Sums of squares for the gap of a 5-state chain with a matrix-product ground state

On an infinite chain with the states |0⟩, |1⟩, |2⟩, |3⟩, |4⟩, Ω has amplitudes ⋯A(s₁)A(s₂)⋯, where
A(0) = [[0,0,2], [1,0,0], [0,1,0]]
A(1) = [[1,0,0], [0,−1,0], [0,0,−1]]
A(2) = [[2,0,0], [0,2,0], [0,0,1]]
A(3) = [[0,2,0], [0,0,1], [−1,0,0]]
A(4) = [[2,0,0], [0,1,0], [0,0,2]]
In H = Σhᵢ, each h = 2P₁ + 3P₂ + 2P₃ acts on 2 adjacent sites. The P's project on the spans of these orthogonal vectors (squared norms in brackets):
P₁: φ₁ = |32⟩ − |43⟩ (2); φ₂ = |00⟩ + |13⟩ − |23⟩ + |31⟩ + |34⟩ (5); φ₃ = 2|00⟩ − 3|13⟩ − 6|23⟩ − 3|31⟩ + 3|32⟩ − 2|34⟩ + 3|43⟩ (80); φ₄ = 10|00⟩ − 5|13⟩ + 6|23⟩ + 15|31⟩ + 3|32⟩ − 14|34⟩ + 3|43⟩ (600)
P₂: φ₅ = |04⟩ − |20⟩ (2); φ₆ = |01⟩ − |02⟩ + |10⟩ − |33⟩ + |40⟩ (5); φ₇ = 3|01⟩ + 6|02⟩ − 3|04⟩ + 3|10⟩ − 3|20⟩ + 2|33⟩ + 2|40⟩ (80); φ₈ = 5|01⟩ − 6|02⟩ − 3|04⟩ − 15|10⟩ − 3|20⟩ + 10|33⟩ + 14|40⟩ (600)
P₃: φ₉ = |03⟩ + |12⟩ (2); φ₁₀ = |14⟩ − |41⟩ (2); φ₁₁ = |24⟩ − |42⟩ (2); φ₁₂ = |03⟩ − |12⟩ + 2|21⟩ (6); φ₁₃ = 2|11⟩ − |24⟩ + |30⟩ − |42⟩ + |44⟩ (8); φ₁₄ = 4|11⟩ + 3|14⟩ + 4|22⟩ − |24⟩ − 8|30⟩ + 3|41⟩ − |42⟩ − 2|44⟩ (120); φ₁₅ = 6|03⟩ − 8|11⟩ − 6|12⟩ + 9|14⟩ − 6|21⟩ − 2|22⟩ − 3|24⟩ + 9|41⟩ − 3|42⟩ + 10|44⟩ (456); φ₁₆ = 10|03⟩ + 26|11⟩ − 10|12⟩ + 12|14⟩ − 10|21⟩ − 34|22⟩ + 21|24⟩ + 3|30⟩ + 12|41⟩ + 21|42⟩ − 13|44⟩ (3480)
Bound the bulk gap Δ.

All bounds are rounded outwards (lower ones down, upper ones up).

The entries of A(s₁)A(s₂) give the 2-site states that occur in Ω:
(1,1): −2|03⟩ + |11⟩ + 2|12⟩ + 2|14⟩ + 2|21⟩ + 4|22⟩ + 4|24⟩ + 2|30⟩ + 2|41⟩ + 4|42⟩ + 4|44⟩
(1,2): 2|00⟩ + 2|13⟩ + 4|23⟩ − 2|31⟩ + 4|32⟩ + 2|34⟩ + 4|43⟩
(1,3): −2|01⟩ + 2|02⟩ + 4|04⟩ + 2|10⟩ + 4|20⟩ + 2|33⟩ + 4|40⟩
(2,1): |01⟩ + 2|02⟩ + 2|04⟩ − |10⟩ + 2|20⟩ − |33⟩ + |40⟩
(2,2): 2|03⟩ + |11⟩ − 2|12⟩ − |14⟩ − 2|21⟩ + 4|22⟩ + 2|24⟩ + |30⟩ − |41⟩ + 2|42⟩ + |44⟩
(2,3): 2|00⟩ − |13⟩ + 2|23⟩ − |31⟩ + |32⟩ + 2|34⟩ + |43⟩
(3,1): |00⟩ + |13⟩ − |23⟩ − |31⟩ − 2|32⟩ − 2|34⟩ − 2|43⟩
(3,2): −|01⟩ + 2|02⟩ + |04⟩ − |10⟩ + |20⟩ − 2|33⟩ + 2|40⟩
(3,3): |03⟩ + |11⟩ − |12⟩ − 2|14⟩ − |21⟩ + |22⟩ + 2|24⟩ − 2|30⟩ − 2|41⟩ + 2|42⟩ + 4|44⟩
They span 9 of 25 dimensions. Products of length 2 span all 3×3 matrices and 3 sites have exactly 9 zero-energy states. So on any longer stretch those differ only by their end indices, and Ω is the infinite chain's only one.

The transfer map E(X) = ΣA(s)XA(s)ᵀ is [[9,4,4], [1,6,1], [1,1,6]] on X₁₁,X₂₂,X₃₃ and [[5,2,2], [1,5,−1], [−2,2,5]] on X₁₂,X₂₃,X₃₁ (likewise transposed). From (x − 5)²(x − 11)(x³ − 15x² + 79x − 153)² = 0 its top eigenvalue is λ = 11, with left eigenvector L = diag(1, 1, 1) and right R = diag(4, 1, 1). The next in modulus is 6.36, so the correlation length is 1.83.

Upper bound. Superpose, with phases zˣ = e^(ikx), the states in which site x has B in place of A, where B(0) = 0, B(1) = 0, B(2) = e₁₃ − e₂₁, B(3) = −e₁₁ − e₂₂, B(4) = 2e₁₃ − e₂₁ − e₃₂ in matrix units eᵢⱼ. A term of H feels only the copies with B under it, and each φ contributes:
φ | N = ⟨φ|BA + zAB⟩ | weight × tr(N†LNR)/‖φ‖²
φ₁ | ze₂₂ + (1−z)e₃₃ | 3 − 2 cos k
φ₂ | (−2−z)e₁₁ + (2+2z)e₂₂ − 2ze₃₃ | 64/5 + (48/5) cos k
φ₃ | (1+7z)e₁₁ + (−1+8z)e₂₂ + (−3+z)e₃₃ | 55/8 + (17/20) cos k
φ₄ | (−5+9z)e₁₁ + (5−6z)e₂₂ + (−3+25z)e₃₃ | 373/100 − (19/10) cos k
φ₅ | (−1−2z)e₁₂ + (2+2z)e₂₃ − ze₃₁ | 51/2 + 18 cos k
φ₆ | (4+2z)e₁₂ + (−1−z)e₂₃ − e₃₁ | 78/5 + (54/5) cos k
φ₇ | (−3+2z)e₁₂ + (−2−z)e₃₁ | 99/80 + (3/20) cos k
φ₈ | (5−14z)e₁₂ + (−32−12z)e₂₃ + (−14+19z)e₃₁ | 3617/200 − (15/2) cos k
φ₉ | ze₁₃ − ze₃₂ | 2
φ₁₀ | (2+2z)e₁₃ + (1+z)e₂₁ + (−1+z)e₃₂ | 18 + 14 cos k
φ₁₁ | 2ze₁₃ − ze₂₁ + (2−z)e₃₂ | 13 − 4 cos k
φ₁₂ | (−2−z)e₁₃ + (−2−2z)e₂₁ − ze₃₂ | 38/3 + 12 cos k
φ₁₃ | (−2−2z)e₁₃ + (1+2z)e₂₁ + (1−z)e₃₂ | 15/2 + (11/2) cos k
φ₁₄ | 2e₁₃ + 5e₂₁ + (7+8z)e₃₂ | 217/60 + (28/15) cos k
φ₁₅ | (14+30z)e₁₃ − 7e₂₁ + (5−14z)e₃₂ | 1513/228 + (175/57) cos k
φ₁₆ | (−22+20z)e₁₃ + (5+10z)e₂₁ + (−17+7z)e₃₂ | 287/290 − (359/870) cos k
The sum 151.24 + 60.024 cos k, over λ²tr(LR) = 726, is the energy per site: 0.2910 at k = 0. Copies 0,1,2,3 sites apart overlap by 19/66, 49/242, 470/3993, 0.0591, and the Fourier sum of all overlaps is the squared norm per site, 4391/3828. So Δ ≤ 0.254. The single mode Σₓe^(ikx)(Oₓ − ⟨O⟩)Ω with O = |0⟩⟨2| and k = 0 gives 0.983. Optimizing B on 1, 2, 3 sites (36, 180, 900 parameters, 8 s) gives Δ ≤ 0.198, 0.182, 0.175 at k = 0.

Lower bounds. Let εₘ be the least nonzero level of m consecutive terms with open ends. Terms more than 1 apart commute, so their products are ≥ 0, and ‖h‖ ≤ 3. Squaring the block and adding its translates, as Knabe did, then gives Δ ≥ (mεₘ − 3)/(m − 1), which no length below makes positive. More flexibly, a semidefinite program makes Σᵢⱼhᵢhⱼ/(m − |i − j|) − γΣhᵢ/m + Y⊗1 − 1⊗Y ≥ 0 on the block, where Y acts on the excited states of m − 1 terms, within each class of strings that they connect. Over all translates Y cancels and only distant products are missing, so H² ≥ γH and Δ ≥ γ.
m | largest matrix | εₘ ≥ | unknowns in Y | γ | seconds
2 | 47 | 0.2509 | 56 | fails (≈ −1.3) | 0.06
3 | 219 | 0.1637 | 2322 | fails (≈ −0.063) | 6

So Δ ≤ 0.175, and none of these lower bounds is positive. A ring of 6 sites has gap 0.111 (uncertified).